Second-order bounds on the π population of C4 in quinoxaline

Quinoxaline, C₈H₆N₂, has the SMILES c1ccc2nccnc2c1, whose order numbers its heavy atoms. It is held planar, with these (y, z) in Å and their images under y → −y: C1 (−0.71, −2.23), C3 (1.41, −1.04), C4 (0.72, 0.20), N5 (1.42, 1.37), C6 (0.71, 2.47). Hydrogens lie on the outer bisectors, with C–H = 1.09 Å. Ĥ is the Coulomb Hamiltonian of 8 of its 10 valence π electrons (60 electrons in all are frozen) in 8 orbitals: π₂² π₃² π₄² π₅² of Hartree–Fock (RHF) in 6-31G, and the lowest 4 of the 5 virtual π combinations closest to the STO-3G space. Its rounded integrals define a finite-basis problem, not the continuum one. Energies are in Eh, with totals counted from E(RHF) = −415.158 Eh. The Fock levels are π₂ −0.479 (20% each on C1 and C2), π₃ −0.459 (28% each on N5 and N8), π₄ −0.341 (19% each on C4 and C9), π₅ −0.325 (28% each on C10 and C3), π₆ 0.125 (22% each on N5 and N8), π₇ 0.180 (21% each on C4 and C9), π₈ 0.254 (23% each on C10 and C3) and π₉ 0.343 (19% each on C6 and C7). Percentages are uncertified weights of orbitals on atoms and, below, of vectors in excitations i → a of the RHF determinant (only the largest are listed).

ψ is the lowest of 900 ¹A₁ states (in C₂v), and A is the π population of C4, the number of electrons in its atomic orbital, averaged over its C₂v images. Operators are projected on these states. Atomic orbitals are the valence STO-3G functions, projected on all valence π orbitals, inactive ones included, and Löwdin-orthogonalized. Enclose ⟨A⟩ in ψ with a width quadratic in the error of the trial states φ: configuration interaction with at most a given number of unpaired electrons, the seniority. A sharp floor under the second level may be used. Bounds are rounded outwards. Widths are taken from the printed bounds; other table entries, intermediate steps and diagnostics use unrounded values.

As exceptions, shares of the width and ratios quoted in the text come from the printed numbers. The bound s on the sine of φ's angle to ψ is rounded up.

The one-electron matrix of A has the rounded eigenvalues 0 (×6), 0.323, 0.328, and the frozen electrons add 0.343. Filling the unrounded ones from either end with 4 pairs gives A₋ = 0.34 ≤ A ≤ A₊ = 1.65. The second ¹A₁ level (49% π₄ → π₆), rounded down, is β = 0.161. A verified Cholesky factorization of Ĥ − β plus a rank-one term proves that only ψ lies below it (this step needs the whole matrix, and is not timed below). Let E and a be the means in φ, r = (Ĥ − E)φ, σ = ‖r‖ and f = (A − a)φ. By Temple and Eckart, the sine of φ's angle to ψ is at most s = σ/√(σ² + (β − E)²).

For x ⊥ φ, subtracting [Ĥ, |x⟩⟨φ| − |φ⟩⟨x|] from A leaves ⟨A⟩ unchanged since ψ is an eigenstate (the hypervirial theorem). In φ, the mean becomes a′ = a − 2⟨r, x⟩ and the spread ρ = ‖f − Kx‖, where K is Ĥ − E projected off φ. Splitting ψ along and across φ then puts ⟨A⟩ between a′ ∓ 2sρ + s²(A∓ − a′ ∓ 2σ‖x‖), and solving Kx ≈ f removes the term linear in s.

Seniority 6 has E = −0.0811 and σ = 0.02838, so s = 0.02838/√(0.02838² + 0.2421²) ≈ 0.117. It has a = 0.9949, ‖f‖ = 0.2702 and ⟨r, f⟩ = 1.86×10⁻⁶. On f, K has mean 0.49353 and root mean square 0.51089, so the best multiple is x = (0.49353/0.51089²) f = 1.89 f, with ρ = 0.2702×√(1 − (0.49353/0.51089)²) ≈ 0.0698. With x minimizing ρ among m vectors f, Kf, …:
m | ms | ρ | ‖x‖ | a′ | 2sρ | lower | upper
0 | – | 0.270 | 0 | 0.9949 | 0.0629 | 0.92 | 1.07
1 | 2 | 0.0698 | 0.511 | 0.9949 | 0.0163 | 0.969 | 1.021
2 | 5 | 0.0338 | 0.560 | 0.9948 | 0.00788 | 0.977 | 1.013
4 | 7 | 0.0137 | 0.583 | 0.9948 | 0.00318 | 0.982 | 1.008
8 | 11 | 0.00163 | 0.595 | 0.9948 | 0.000380 | 0.985 | 1.005
16 | 16 | 1.21×10⁻⁵ | 0.595 | 0.9948 | 2.82×10⁻⁶ | 0.985 | 1.005

At m = 8 the bounds are 0.9948 − 0.000380 − 0.0136×(0.655 + 0.034) and 0.9948 + 0.000380 + 0.0136×(0.655 + 0.034). The two terms in ρ are then 3.8% of the width, against 84% at m = 0. The last x is 35% π₄ → π₈, 27% π₃ → π₇ and 13% π₅ → π₇, and its largest contribution to a′ − a is −2.6×10⁻⁵ (π₂ π₃ π₄ π₅ → π₆ π₇ π₈ π₉).

Diagonalization gives 0.995, from which these errors are counted. Each row uses the first m within 15% of its best width (before clipping to A's range), and the last column divides its width by 0.00169, the distance from RHF's 0.99653 to the uncertified true 0.99484 (A₋ or A₊ marks a bound no better than that):
φ | dimension | σ | s | error of a | of the last a′ | width at m = 0 | m used | lower | upper | relative width
RHF | 1 | 0.248 | 0.840 | 0.0017 | −0.0018 | 1.3 | 2 | A₋ | A₊ | 780
seniority 0 | 70 | 0.213 | 0.754 | 0.0014 | −0.0011 | 1.3 | 2 | A₋ | A₊ | 780
seniority 2 | 310 | 0.193 | 0.702 | −0.00035 | −0.00019 | 1.3 | 2 | 0.4 | 1.6 | 710
seniority 4 | 766 | 0.0418 | 0.171 | 2.3×10⁻⁵ | −2.3×10⁻⁶ | 0.23 | 8 | 0.973 | 1.016 | 25
seniority 6 | 886 | 0.0284 | 0.117 | 2.5×10⁻⁵ | −1.0×10⁻⁶ | 0.15 | 8 | 0.985 | 1.005 | 12

From seniority 0 to seniority 6, s falls 6.4-fold, the plain width 8.7-fold and the corrected one 66-fold. Of the uncertified shift, −0.00169, changes of occupation (chiefly π₃ −0.054, π₄ −0.066, π₅ −0.084, π₆ +0.091 and π₇ +0.064) supply −0.00049. The other −0.00120 is off-diagonal, A_pq times the density matrix, with its largest terms from π₃–π₇ (2×0.139×0.00376 ≈ 0.0010), π₃–π₅ (2×0.0390×0.0124 ≈ 0.00097) and π₄–π₆ (2×0.0372×(−0.0119) ≈ −0.00089).